Solvable potentials from below for a cosh-type well in two-dimensional hyperbolic space

(a) A particle in two-dimensional hyperbolic space of curvature −1 has H = −∇² + V with V = cosh⁴r − 4 sech⁴r (ħ²/2m = 1), where r is the distance from a fixed point. E₀ < E₁ < … are its levels among radial states. Bound the first levels from below, each by its own solvable potential, and enclose the spacing E₁ − E₀.
(b) As in (a), with V = cosh⁴r − 12 sech⁴r.

Bounds are rounded outwards (lower ones down, upper ones up). Percentages and bounds on E₁ − E₀ come from the rounded numbers as printed.

(a) Here ∇²ψ = ψ″ + ψ′ coth r, with weight sinh r. Put y = sech²r ∈ (0, 1], so that y′ = −2y tanh r, tanh²r = 1 − y and V = 1/y² − 4y².

By the min–max principle, V ≥ V₀ + C everywhere puts each level at least C above the matching level of V₀. The best V₀ can differ for each n.

Level n = 0. The Pöschl–Teller potential V₀ = −12y has levels eₙ = 1/4 − (5/2 − 2n)² for n < 5/4, and a continuum from 1/4. Since
  y²(V − V₀ − 76/9) = 1 − 76y²/9 + 12y³ − 4y⁴ = (y − 2/3)²[y(20/3 − 4y) + 20/9] + 1/81 ≥ 0
min–max gives E₀ ≥ −6 + 76/9 = 22/9.

Level n = 1. The Pöschl–Teller potential V₀ = −30y has levels eₙ = 1/4 − (9/2 − 2n)² for n < 9/4, and a continuum from 1/4. Since
  y²(V − V₀ − 625/36) = 1 − 625y²/36 + 30y³ − 4y⁴ = (y − 5/12)²[y(80/3 − 4y) + 50/9] + 23/648 ≥ 0
min–max gives E₁ ≥ −6 + 625/36 = 409/36.

Level n = 2. The Pöschl–Teller potential V₀ = −56y has levels eₙ = 1/4 − (13/2 − 2n)² for n < 13/4, and a continuum from 1/4. Since
  y²(V − V₀ − 27) = 1 − 27y² + 56y³ − 4y⁴ = (y − 1/3)²[y(160/3 − 4y) + 9] + 2y/27 ≥ 0
min–max gives E₂ ≥ −6 + 27 = 21.

Upper bounds. The eigenvalues of H on any two-dimensional subspace, its Ritz values, lie above E₀ and E₁ in turn. Take φ = sech⁴r and the orthogonal χ = (y − 7/9)φ. Matrix elements are taken as (g, Hh) = ∫(g′h′ + Vgh). Averaging over the normalized φ², ⟨yⁿ⁺¹⟩/⟨yⁿ⟩ = (2n + 7)/(2n + 9), so ⟨1/y²⟩ = 7/3, ⟨1/y⟩ = 7/5, ⟨y⟩ = 7/9, ⟨y²⟩ = 7/11, ⟨y³⟩ = 7/13 and ⟨y⁴⟩ = 7/15. Then
  (φ, Hφ) = ⟨1/y² + 16 − 16y − 4y²⟩ = 7/3 + 16 − 112/9 − 28/11 = 331/99
  (φ, Hχ) = ⟨−7/(9y²) + 1/y − 112/9 + 328y/9 − 188y²/9 − 4y³⟩ = −49/27 + 7/5 − 112/9 + 2296/81 − 1316/99 − 28/13 = 2296/57915
  (χ, Hχ) = ⟨49/(81y²) − 14/(9y) + 865/81 − 3808y/81 + 5744y²/81 − 268y³/9 − 4y⁴⟩ = 343/243 − 98/45 + 865/81 − 26656/729 + 40208/891 − 1876/117 − 28/15 = 298964/521235
  ‖χ‖² = ⟨49/81 − 14y/9 + y²⟩ = 49/81 − 98/81 + 7/11 = 28/891
The Ritz values solve (E − 331/99)(E − 74741/4095) = 188272/3764475, so E₀ ≤ 54042/5005 − √((335773/45045)² + 188272/3764475) < 3.35 and E₁ ≤ 54042/5005 + √((335773/45045)² + 188272/3764475) < 18.26.

So 2.44 ≤ E₀ ≤ 3.35 and 11.36 ≤ E₁ ≤ 18.26, which gives 8.01 ≤ E₁ − E₀ ≤ 15.82. Numerically (not certified) the levels are 3.128, 16.069 and 33.177, so the lower bounds 2.44, 11.36 and 21.00 miss by 5.3%, 36% and 94% of the first spacing.

(b) Put y = sech²r ∈ (0, 1], so that y′ = −2y tanh r, tanh²r = 1 − y and V = 1/y² − 12y².

Level n = 0. The Pöschl–Teller potential V₀ = −594y/25 has levels eₙ = 1/4 − (39/10 − 2n)² for n < 39/20, and a continuum from 1/4. Since
  y²(V − V₀ − 127/10) = 1 − 127y²/10 + 594y³/25 − 12y⁴ = (y − 3/5)²[(1 − y)(66/25 + 12y) + 277/3875] + (1089/7750)(y − 68/165)² ≥ 0
min–max gives E₀ ≥ −374/25 + 127/10 = −113/50.

Level n = 1. The Pöschl–Teller potential V₀ = −30y has levels eₙ = 1/4 − (9/2 − 2n)² for n < 9/4, and a continuum from 1/4. Since
  y²(V − V₀ − 127/8) = 1 − 127y²/8 + 30y³ − 12y⁴ = (y − 1/2)²[y(18 − 12y) + 2] + (25/8)(y − 2/5)² ≥ 0
min–max gives E₁ ≥ −6 + 127/8 = 79/8.

Level n = 2. The Pöschl–Teller potential V₀ = −56y has levels eₙ = 1/4 − (13/2 − 2n)² for n < 13/4, and a continuum from 1/4. Since
  y²(V − V₀ − 157/6) = 1 − 157y²/6 + 56y³ − 12y⁴ = (y − 1/3)²[y(48 − 12y) + 3] + (25/6)(y − 2/5)² ≥ 0
min–max gives E₂ ≥ −6 + 157/6 = 121/6.

Upper bounds. Take φ = sech⁵r and the orthogonal χ = (y − 9/11)φ. Averaging over the normalized φ², ⟨yⁿ⁺¹⟩/⟨yⁿ⟩ = (2n + 9)/(2n + 11), so ⟨1/y²⟩ = 9/5, ⟨1/y⟩ = 9/7, ⟨y⟩ = 9/11, ⟨y²⟩ = 9/13, ⟨y³⟩ = 3/5 and ⟨y⁴⟩ = 9/17. Then
  (φ, Hφ) = ⟨1/y² + 25 − 25y − 12y²⟩ = 9/5 + 25 − 225/11 − 108/13 = −1403/715
  (φ, Hχ) = ⟨−9/(11y²) + 1/y − 225/11 + 610y/11 − 277y²/11 − 12y³⟩ = −81/55 + 9/7 − 225/11 + 5490/121 − 2493/143 − 36/5 = 5328/55055
  (χ, Hχ) = ⟨81/(121y²) − 18/(11y) + 2146/121 − 8955y/121 + 11887y²/121 − 323y³/11 − 12y⁴⟩ = 729/605 − 162/77 + 2146/121 − 80595/1331 + 106983/1573 − 969/55 − 108/17 = 669892/2059057
  ‖χ‖² = ⟨81/121 − 18y/11 + y²⟩ = 81/121 − 162/121 + 9/13 = 36/1573
The Ritz values solve (E + 1403/715)(E − 167473/11781) = 788544/1926925, so E₀ ≤ 426506/69615 − √((6194179/765765)² + 788544/1926925) < −1.98 and E₁ ≤ 426506/69615 + √((6194179/765765)² + 788544/1926925) < 14.25.

So −2.26 ≤ E₀ ≤ −1.98 and 9.87 ≤ E₁ ≤ 14.25, which gives 11.85 ≤ E₁ − E₀ ≤ 16.51. Numerically (not certified) the levels are −2.016, 12.914 and 30.362, so the lower bounds −2.26, 9.87 and 20.16 miss by 1.6%, 20% and 68% of the first spacing.